Charge transfer with five strictly correlated electrons on 6 sites of a simple cubic lattice

A finite lattice model has five electrons, at most two per site. The sites are A (0,1,0), B (0,0,1), C (2,0,1), D (1,1,1), E (2,1,1), F (0,2,1). The softened Coulomb pair energy 240/(r + 2) is rounded to w = 80, 70, 60, 57, 54, 50 at squared distances r² = 1, 2, 4, 5, 6, 8. A pair on one site has w = 120. For 0 ≤ x ≤ 1 the mean occupations are ρ = A 0.5, B 0.6, C 1.9 − x, D 0.8, E 1.2, F x. A plan is a mixture of configurations (lists of occupied sites) with these means, and V(x) is the least mean repulsion of any plan.

The pair energies are
    A   B   C   D   E   F
A 120  70  54  70  57  70
B     120  60  70  57  60
C         120  70  80  50
D             120  80  70
E                 120  57
F                     120

Lower bounds. For a potential u on the sites, let c be the least of repulsion minus summed u over the 126 configurations. Averaging over a plan gives V(x) ≥ c + Σ u_i ρ_i(x), a line of slope u_F − u_C. Each u below is optimal at the stated x, and a configuration that attains c is in brackets.
1. At x = 0, u = (14, 26, 116, 73, 120, 0) has c = 692 − 396 = 296 (ABCEE) and Σuρ = 445.4 − 116x, so V ≥ 741.4 − 116x.
2. At x = 1, u = (14, 10, 30, 56, 80, 0) has c = 668 − 190 = 478 (ABCDE) and Σuρ = 210.8 − 30x, so V ≥ 688.8 − 30x.
3. Lines 1 and 2 cross at x ≈ 0.61, where u = (14, 10, 77, 63, 87, 0) has c = 668 − 251 = 417 (ABCDE) and Σuρ = 314.1 − 77x, so V ≥ 731.1 − 77x.
4. Lines 1 and 3 cross at x ≈ 0.26, where u = (14, 26, 93, 73, 97, 0) has c = 668 − 303 = 365 (ABCDE) and Σuρ = 374.1 − 93x, so V ≥ 739.1 − 93x.

Upper bounds. At both ends, and wherever the highest line changes, a plan attains it:
x = 0: 0.4 ACCDE + 0.4 BCCDE + 0.1 ABCEE + 0.1 BCCEE costs 0.4·735 + 0.4·747 + 0.1·692 + 0.1·794 = 741.4.
Lines 1 and 4, x = 2.3/23 = 0.1: 0.4 ACCDE + 0.4 BCCDE + 0.1 ABCEE + 0.1 BCEEF costs 0.4·735 + 0.4·747 + 0.1·692 + 0.1·678 = 729.8.
Lines 4 and 3, x = 8/16 = 0.5: 0.4 ACCDE + 0.4 BCDEF + 0.1 ABCEE + 0.1 BCEEF costs 0.4·735 + 0.4·654 + 0.1·692 + 0.1·678 = 692.6.
Lines 3 and 2, x = 42.3/47 = 0.9: 0.4 ACDEF + 0.4 BCDEF + 0.1 ABCEE + 0.1 BCEEF costs 0.4·658 + 0.4·654 + 0.1·692 + 0.1·678 = 661.8.
x = 1: 0.4 ACDEF + 0.4 BCDEF + 0.1 ABEEF + 0.1 BCEEF costs 0.4·658 + 0.4·654 + 0.1·662 + 0.1·678 = 658.8.
Mixing neighbouring plans attains it in between, so V is exact throughout. Its greatest sag below its end-to-end chord is 7.5, and relative to that the largest gap was 181% with 2 lines and 50% with 3.

At a kink two potentials are optimal, so their difference stops a combination of counts n from fluctuating:
x | slope | in every optimal plan
0.1 | −116 → −93 | n(CE) = 3
0.5 | −93 → −77 | 8n(AF) + 3n(DE) = 14
0.9 | −77 → −30 | 47n(C) + 7n(DE) = 61
For any bias b between −77 and −30, V(x) − bx is least at x = 0.9.